Blume–Emery–Griffiths model on the Shastry–Sutherland lattice, with J₁, J₂, J₃, K₁, h and D

The infinite Shastry–Sutherland lattice has sites (1,−2), (−2,−1), (2,1), (−1,2), repeated with periods (6,0) and (0,6), with metric R² = x² + y². Each site has a spin S = 0 or ±1, and H = Σ J SᵢSⱼ + Σ K Sᵢ²Sⱼ² + Σ D Sᵢ² − Σ h Sᵢ, counting each pair once, with couplings labelled by symmetry class.

class | R² | example | pairs per site
1 | 8 | (4,−1) to (2,1) | 1/2
2 | 10 | (2,1) to (−1,2) | 2
3 | 20 | (−2,−1) to (2,1) | 1

Bound the ground-state energy per site, E₀, for (J₁, J₂, J₃, K₁, h, D) = (4, 4, 1, 4, 3, 3), (5, 4, 1, 4, 12, 5), (4, 3, 1, −3, 10, 4), (6, 3, −1, 5, 7, 1), (12, 10, −5, 4, 28, 14), (3, 1, −1, 1, 7, 1) and (20, −14, 9, 15, 1, 11).

With spatial averages M = ⟨S⟩, Q = ⟨S²⟩, C = ⟨SᵢSⱼ⟩ and X = ⟨Sᵢ²Sⱼ²⟩, the energy per site is E = (1/2)J₁C₁ + 2J₂C₂ + J₃C₃ + (1/2)K₁X₁ − hM + DQ. An inequality that holds in every state of a small cluster can be averaged over all the cluster's symmetry images. That makes it a linear constraint on these moments in any configuration, periodic or not. Below, a, b, c, … are the values on a cluster's sites, in order, and brackets give the classes of their pairs. Each step adds a constraint that the last optimum violates, and minimizes E again. The steps were picked from a wider search, with the final certificate known.

For (4, 4, 1, 4, 3, 3), E = −3M + 3Q + 2C₁ + 8C₂ + C₃ + 2X₁. Term by term, E ≥ −14 at the moments (M, Q, C₁, C₂, C₃, X₁) = (1, 0, −1, −1, −1, 0).
On the site a (2,1), the integer N = a has ⟨N⟩ = M and ⟨N²⟩ = Q, so N(N−1) ≥ 0 gives L₁ = −M + Q ≥ 0. It was −1 at the last optimum; now linear programming gives E ≥ −11 at (1, 1, −1, −1, −1, 0).
On (2,1), (−1,2) [in class 2], (a+b)(a+b−1) ≥ 0 gives L₂ = −M + Q + C₂ ≥ 0. It was −1; now E ≥ −8 at (0, 1, −1, −1, −1, 0).
On (4,−1), (2,1) [in class 1], ab + a²b² ≥ 0 in all 3² states, so L₃ = C₁ + X₁ ≥ 0. It was −1; now E ≥ −6 at (0, 1, −1, −1, −1, 1).
On the triangle a (2,1), b (−1,2), c (1,4) [bc in class 1; ab, ac in 2], (a+b+c)(a+b+c−1) ≥ 0 gives L₄ = −3M + 3Q + 2C₁ + 4C₂ ≥ 0. It was −3; now E ≥ −5 at (0, 1, 1/2, −1, −1, 0).
On the sites of L₃, −ab + a²b² ≥ 0 in all 3² states, so L₅ = −C₁ + X₁ ≥ 0. It was −1/2, but (−1/3, 1, 0, −1, −1, 0) still reaches −5.
On the sites of L₃, −a² − b² + a²b² ≥ −1 in all 3² states, so L₆ = 1 − 2Q + X₁ ≥ 0. It was −1, but (−5/6, 1/2, 0, −1, −1, 0) still reaches −5.
On the sites of L₄, 2a² + 2ab + 2ac + bc + b²c² ≥ 0 in all 3³ states, so L₇ = 2Q + C₁ + 4C₂ + X₁ ≥ 0. It was −3; now E ≥ −17/7 at (1/7, 1, 3/7, −6/7, −1, 1).
On the square a (1,−2), b (−2,−1), c (2,1), d (−1,2) [ab, ac, bd, cd in 2; ad, bc in 3], N = a+b+c+d has ⟨N⟩ = 4M and ⟨N²⟩ = 4Q + 8C₂ + 4C₃, so N(N−1) ≥ 0 gives L₈ = −M + Q + 2C₂ + C₃ ≥ 0. It was −13/7; now E ≥ −5/6 at (1/6, 1/2, 0, −1/4, 1/6, 0).
The certificate is E + 5/6 = (1/12)L₃ + (2/3)L₄ + (1/4)L₅ + (5/6)L₆ + (5/6)L₇ + L₈, in which no term is negative. From above, a search of periodic cells suggests S = −1 where y ≡ 2 mod 9; S = +1 for 1, 5; otherwise S = 0 (12-site cell). Per cell SᵢSⱼ sums to 0 over 6, −6 over 24 and 2 over 12 pairs, which matches the optimum, so E₀ = −5/6.
Relative to the ordering energy (a uniformly random configuration’s energy minus this one’s), 26/9 + 5/6 = 67/18, the gap went 354%, 273%, 193%, 139%, 112%, 112%, 112%, 43%, 0, and dropping one constraint reopens it to 31% (L₄), 0.64% (L₅), 22% (L₆), 67% (L₇) or 43% (L₈). Dropping just L₃ costs nothing. For general couplings the multipliers are (3J₁ − 9J₂ + 7J₃ + 3K₁ − h + 3D)/12 on L₃, (h − J₃)/3 on L₄, (K₁ + h + D − J₁ − J₂ − J₃)/4 on L₅, (3J₂ − J₃ + h − 3D)/6 on L₆, (3J₂ − J₃ − 2h)/6 on L₇ and J₃ on L₈. Varying h alone, the proof holds for 2 ≤ h ≤ 4. Above 4 the structure is beaten by S = −1 where y ≡ 1, 5 mod 15; S = +1 for 2, 4, 8, 13; otherwise S = 0 (20-site cell), with moments (1/5, 3/5, 1/5, −2/5, 2/5, 1/5).

For (5, 4, 1, 4, 12, 5), E = −12M + 5Q + (5/2)C₁ + 8C₂ + C₃ + 2X₁. With L₁ to L₈, E ≥ −5 at (1, 1, 0, 0, 0, 1).
On the sites of L₃, (a+b−1)(a+b−2) ≥ 0 gives L₉ = 1 − 3M + Q + C₁ ≥ 0. It was −1; now E ≥ −7/2 at (1/2, 1/2, 0, 0, 0, 0).
On the sites of L₄, −a − b − c + ab + ac + bc + b²c² ≥ −1 in all 3³ states, so L₁₀ = 1 − 3M + C₁ + 2C₂ + X₁ ≥ 0. It was −1/2; now E ≥ −5/2 at (1, 1, 1, 0, 0, 1).
On (−2,−1), (2,1) [in class 3], −a − b + ab ≥ −1 in all 3² states, so L₁₁ = 1 − 2M + C₃ ≥ 0. It was −1, but (1/2, 1/2, 0, 0, 0, 1/2) still reaches −5/2.
On the sites of L₈, N = a+b+c+d has ⟨N⟩ = 4M and ⟨N²⟩ = 4Q + 8C₂ + 4C₃, so (N−1)(N−2) ≥ 0 gives L₁₂ = 1 − 6M + 2Q + 4C₂ + 2C₃ ≥ 0. It was −1; now E ≥ −13/6 at (1/3, 1/3, 0, 0, 1/6, 0).
The certificate is E + 13/6 = (7/4)L₁ + L₂ + (5/12)L₄ + (5/3)L₁₀ + (1/2)L₁₂ + (1/3)X₁. Take S = +1 where y ≡ 1, 5 mod 9; otherwise S = 0 (12-site cell). Per cell SᵢSⱼ sums to 0 over 6, 0 over 24 and 2 over 12 pairs, which matches the optimum, so E₀ = −13/6.
Relative to the ordering energy, 38/9 + 13/6 = 115/18, the gap went 44%, 21%, 5.2%, 5.2%, 0, and dropping one constraint reopens it to 3.0% (L₁), 1.3% (L₂), 2.6% (L₄), 13% (L₁₀) or 5.2% (L₁₂). The simpler choice of S = +1 where x − y ≡ 2 mod 3; otherwise S = 0 (4-site cell) has moments (1/4, 1/4, 0, 0, 0, 0), so the certificate's nonzero term is L₁₀ = 1/4, and it lies (5/3)·(1/4) = 5/12 above the lower bound.

For (4, 3, 1, −3, 10, 4), E = −10M + 4Q + 2C₁ + 6C₂ + C₃ − (3/2)X₁. With L₁ to L₁₂, E ≥ −22/5 at (3/5, 11/15, 1/15, −2/15, 5/6, 1).
On the sites of L₄, (a+b+c−1)(a+b+c−2) ≥ 0 gives L₁₃ = 2 − 9M + 3Q + 2C₁ + 4C₂ ≥ 0. It was −8/5; now E ≥ −10/3 at (1/3, 1/3, −1/3, 1/6, −1/6, 1).
On the sites of L₁₁, (a+b)(a+b−1) ≥ 0 gives L₁₄ = −M + Q + C₃ ≥ 0. It was −1/6, but (1/3, 1/3, −1/6, 1/12, 0, 1) still reaches −10/3.
On the sites of L₃, (a+b)(a+b−1) ≥ 0 gives L₁₅ = −M + Q + C₁ ≥ 0. It was −1/6, but (1/3, 1/3, 0, 0, 1/6, 1) still reaches −10/3.
On the sites of L₃, a² + b² − 2a²b² ≥ 0 in all 3² states, so L₁₆ = Q − X₁ ≥ 0. It was −2/3, but (1/3, 1, −2/3, −1/6, −1/6, 1) still reaches −10/3.
On the square a (1,−2), b (−2,−1), c (2,1), d (−1,2), add these lines, whose means follow the arrows:
  −(a + b + c + d) → −4M
  ab + ac + bd + cd → 4C₂
  ad + bc → 2C₃
Over 3⁴ states the least sum is −2, so L₁₇ = 1 − 2M + 2C₂ + C₃ ≥ 0. It was −1/6; now E ≥ −19/6 at (1/3, 1, −2/3, −1/6, 0, 1).
The certificate is E + 19/6 = (1/6)L₄ + (5/6)L₁₃ + L₁₆ + L₁₇ + (1/2)(1 − X₁). Take S = −1 where y ≡ 1, 5 mod 9; otherwise S = +1 (12-site cell). Per cell SᵢSⱼ sums to −2 over 6, −8 over 24 and 4 over 12 pairs, and the moments are (1/3, 1, −1/3, −1/3, 1/3, 1), so E₀ = −19/6.
Relative to the ordering energy, 2 + 19/6 = 31/6, the gap went 24%, 3.2%, 3.2%, 3.2%, 3.2%, 0, and dropping one constraint reopens it to 13% (L₁₃), 3.2% (L₁₆) or 3.2% (L₁₇). Dropping just L₄ costs nothing. The simpler choice of S = −1 where x + y ≡ 2 mod 3; otherwise S = +1 (4-site cell) has moments (1/2, 1, 0, 0, 0, 1), so the certificate's nonzero terms are L₄ = 3/2 and L₁₃ = 1/2, and it lies (1/6)·(3/2) + (5/6)·(1/2) = 2/3 above the lower bound.

For (6, 3, −1, 5, 7, 1), E = −7M + Q + 3C₁ + 6C₂ − C₃ + (5/2)X₁. With L₁ to L₁₇, E ≥ −19/6 at (1/6, 1/2, 0, −1/4, 1, 0).
On a (1,−2), b (−4,1), c (2,1), d (−1,2), e (1,4) [de in 1; ac, bd, cd, ce in 2; ad in 3; ab, be in a further class 5, with R² = 34; ae, bc in a further class 6, with R² = 36], N = b+c+2d+e−a has ⟨N⟩ = 4M and ⟨N²⟩ = 8Q + 4C₁ + 8C₂ − 4C₃, so N(N−1) ≥ 0 gives L₁₈ = −M + 2Q + C₁ + 2C₂ − C₃ ≥ 0. It was −2/3; now E ≥ −5/2 at (1/2, 1/2, 0, 1/4, 1, 0).
The certificate is E + 5/2 = (1/2)L₆ + 2L₁₀ + L₁₈. Take S = −1 where y ≡ 1, 5 mod 15; S = +1 for 2, 4, 8, 13; otherwise S = 0 (20-site cell). Per cell SᵢSⱼ sums to 2 over 10, −16 over 40 and 8 over 20 pairs, and the moments are (1/5, 3/5, 1/5, −2/5, 2/5, 1/5), so E₀ = −5/2.
Relative to the ordering energy, 16/9 + 5/2 = 77/18, the gap went 16%, 0, and dropping one constraint reopens it to 12% (L₆), 12% (L₁₀) or 16% (L₁₈). The simpler choice of S = −1 where y ≡ 2, 11, 22 mod 24; S = +1 for 1, 5, 10, 14, 19, 23; otherwise S = 0 (16-site cell) has moments (3/16, 9/16, 1/8, −11/32, 5/16, 1/8), so the certificate's nonzero term is L₁₈ = 1/16, and it lies 1/16 above the lower bound.

For (12, 10, −5, 4, 28, 14), E = −28M + 14Q + 6C₁ + 20C₂ − 5C₃ + 2X₁. With L₁ to L₁₈, E ≥ −9 at (6/13, 10/13, 7/13, −4/13, 1, 7/13).
On the sites of L₁₁, (a−b)(a−b−1) ≥ 0 gives L₁₉ = Q − C₃ ≥ 0. It was −3/13, but (3/7, 1, 4/7, −4/7, 1, 1) still reaches −9.
On (2,1), (−1,2), (1,4), add:
  −(b + c) − 2a → −4M
  2a² + b² + c² → 4Q
  bc → C₁
  2(ab + ac) → 4C₂
  −b²c² → −X₁
Over 3³ states the least sum is 0, so L₂₀ = −4M + 4Q + C₁ + 4C₂ − X₁ ≥ 0. It was −3/7; now E ≥ −55/7 at (3/7, 5/7, 3/7, −2/7, 5/7, 3/7).
On the sites of L₄, −3a − 2b − 2c + a² + 2ab + 2ac + bc + b²c² ≥ −2 in all 3³ states, so L₂₁ = 2 − 7M + Q + C₁ + 4C₂ + X₁ ≥ 0. It was −4/7; now E ≥ −32/5 at (2/5, 4/5, 0, −1/5, 4/5, 4/5).
On the sites of L₁₈, N = b+c+2d+e−a has ⟨N⟩ = 4M and ⟨N²⟩ = 8Q + 4C₁ + 8C₂ − 4C₃, so (N−1)(N−2) ≥ 0 gives L₂₂ = 1 − 6M + 4Q + 2C₁ + 4C₂ − 2C₃ ≥ 0. It was −3/5; now E ≥ −25/4 at (1/4, 3/4, 1/2, −1/2, 3/4, 1/2).
The certificate is E + 25/4 = (3/2)L₁₈ + 3L₁₉ + L₂₀ + 3L₂₁ + (1/4)L₂₂. Take S = −1 where x − y ≡ 1, 11 mod 12; S = 0 for 5, 7; otherwise S = +1 (8-site cell). Per cell SᵢSⱼ sums to 2 over 4, −8 over 16 and 6 over 8 pairs, which matches the optimum, so E₀ = −25/4.
Relative to the ordering energy, 92/9 + 25/4 = 593/36, the gap went 17%, 17%, 9.8%, 0.91%, 0, and dropping one constraint reopens it to 0.91% (L₁₉), 1.5% (L₂₀), 4.6% (L₂₁) or 0.91% (L₂₂). Dropping just L₁₈ costs nothing. For general couplings the multipliers are J₁ − 6J₂ + 4J₃ + 3K₁ + 4D on L₂, (4J₂ − J₃ − h − D)/2 on L₁₈, (8J₂ − 3J₁ − 6J₃ − 3K₁ − 4D)/2 on L₁₉, (4J₂ − J₁ − 2J₃ − 2K₁ − 2D)/2 on L₂₀, (4J₂ − J₁ − 2J₃ − K₁ − 2D)/2 on L₂₁ and (3J₁ − 12J₂ + 5J₃ + 3K₁ + h + 5D)/4 on L₂₂. Varying h alone, the proof holds for 27 ≤ h ≤ 31. Above 31 the structure is beaten by S = +1 where x ≡ 0 mod 2; otherwise S = 0 (4-site cell), with moments (1/2, 1/2, 1/2, 0, 1/2, 1/2).

For (3, 1, −1, 1, 7, 1), E = −7M + Q + (3/2)C₁ + 2C₂ − C₃ + (1/2)X₁. With L₁ to L₂₂, E ≥ −4 at (1, 1, 1, 1/2, 1, 1).
On the sites of L₂, (a+b−1)(a+b−2) ≥ 0 gives L₂₃ = 1 − 3M + Q + C₂ ≥ 0. It was −1/2; now E ≥ −34/9 at (7/9, 1, 1/3, 1/3, 1, 1).
On the sites of L₃, −a − b + a² + b² + ab − a²b² ≥ 0 in all 3² states, so L₂₄ = −2M + 2Q + C₁ − X₁ ≥ 0. It was −2/9; now E ≥ −25/7 at (5/7, 1, 3/7, 1/7, 1, 1).
On the sites of L₂, −a − b + ab ≥ −1 in all 3² states, so L₂₅ = 1 − 2M + C₂ ≥ 0. It was −2/7; now E ≥ −10/3 at (2/3, 2/3, 1/3, 1/3, 2/3, 1/3).
On the sites of L₁₈, N = b+c+2d+e−a has ⟨N⟩ = 4M and ⟨N²⟩ = 8Q + 4C₁ + 8C₂ − 4C₃, so (N−2)(N−3) ≥ 0 gives L₂₆ = 3 − 10M + 4Q + 2C₁ + 4C₂ − 2C₃ ≥ 0. It was −1/3; now E ≥ −13/4 at (3/4, 3/4, 1/2, 1/2, 3/4, 1/2).
The certificate is E + 13/4 = L₆ + (1/2)L₉ + (1/2)L₁₉ + (1/2)L₂₄ + L₂₅ + (1/4)L₂₆. Take S = 0 where x + y ≡ 1, 11 mod 12; otherwise S = +1 (8-site cell). Per cell SᵢSⱼ sums to 2 over 4, 8 over 16 and 6 over 8 pairs, which matches the optimum, so E₀ = −13/4.
Relative to the ordering energy, 8/9 + 13/4 = 149/36, the gap went 18%, 13%, 7.8%, 2.0%, 0, and dropping one constraint reopens it to 13% (L₆), 2.0% (L₁₉), 3.0% (L₂₄), 2.0% (L₂₅) or 2.0% (L₂₆). Dropping just L₉ costs nothing. As C₂ = 1/2 − L₉ − L₁₉ − L₂₅ + (1/2)L₂₆, any configuration within ε of E₀ has 1/2 − 2ε ≤ C₂ ≤ 1/2 + 2ε.

For (20, −14, 9, 15, 1, 11), E = −M + 11Q + 10C₁ − 28C₂ + 9C₃ + (15/2)X₁. With L₁ to L₂₆, E ≥ −36 at (−1, 0, 0, 1, −1, 0).
On the sites of L₂, (a−b)(a−b−1) ≥ 0 gives L₂₇ = Q − C₂ ≥ 0. It was −1; now E ≥ −57/2 at (0, 1, −1, 1, −1, 1).
On a (1,−2), b (−2,−1), c (4,−1), d (2,1), e (−1,2), f (5,2), g (1,4), k (4,5), add:
  2(a² + f²) + b² + c² + d² + e² + g² + k² → 10Q
  3eg + cd → 4C₁
  −2(ab + ac + ad + cf + df + fk) − 3(be + de + dg + gk) → −24C₂
  2(ae + bd + dk + fg) → 8C₃
  2e²g² + c²d² → 3X₁
  ce + cg − (bg + ek) → 0, in class 5
Over 3⁸ states the least sum is −1, so L₂₈ = 1 + 10Q + 4C₁ − 24C₂ + 8C₃ + 3X₁ ≥ 0. It was −22; now E ≥ −7/2 at (0, 1, −1, 3/4, 1, 1).
On a cluster of 6 sites, optimized weights (not listed), checked on all 3⁶ states, give L₂₉ = 2 − 5M + 35Q + 18C₁ − 65C₂ + 20C₃ + 3X₁ ≥ 0. It was −27/4; now E ≥ −43/20 at (1/2, 1/2, 0, 2/5, 9/20, 0).
The certificate is E + 43/20 = (39/10)L₃ + (9/8)L₆ + (5/8)L₂₈ + (1/5)L₂₉. Take S = +1 where x ≡ 1 mod 3; otherwise S = 0 (4-site cell). Per cell SᵢSⱼ sums to 0 over 2, 2 over 8 and 0 over 4 pairs, and the moments are (1/2, 1/2, 0, 1/4, 0, 0), so −43/20 ≤ E₀ ≤ −2. The gap, (1/5)·(3/4) = 3/20, comes from L₂₉ = 3/4. The search did not close it.
Relative to the ordering energy, 32/3 + 2 = 38/3, the gap went 268%, 209%, 12%, 1.2%, and dropping one constraint widens it to 32% (L₃), 8.2% (L₆), 19% (L₂₈) or 12% (L₂₉).

The searches whose results were kept took 1 s.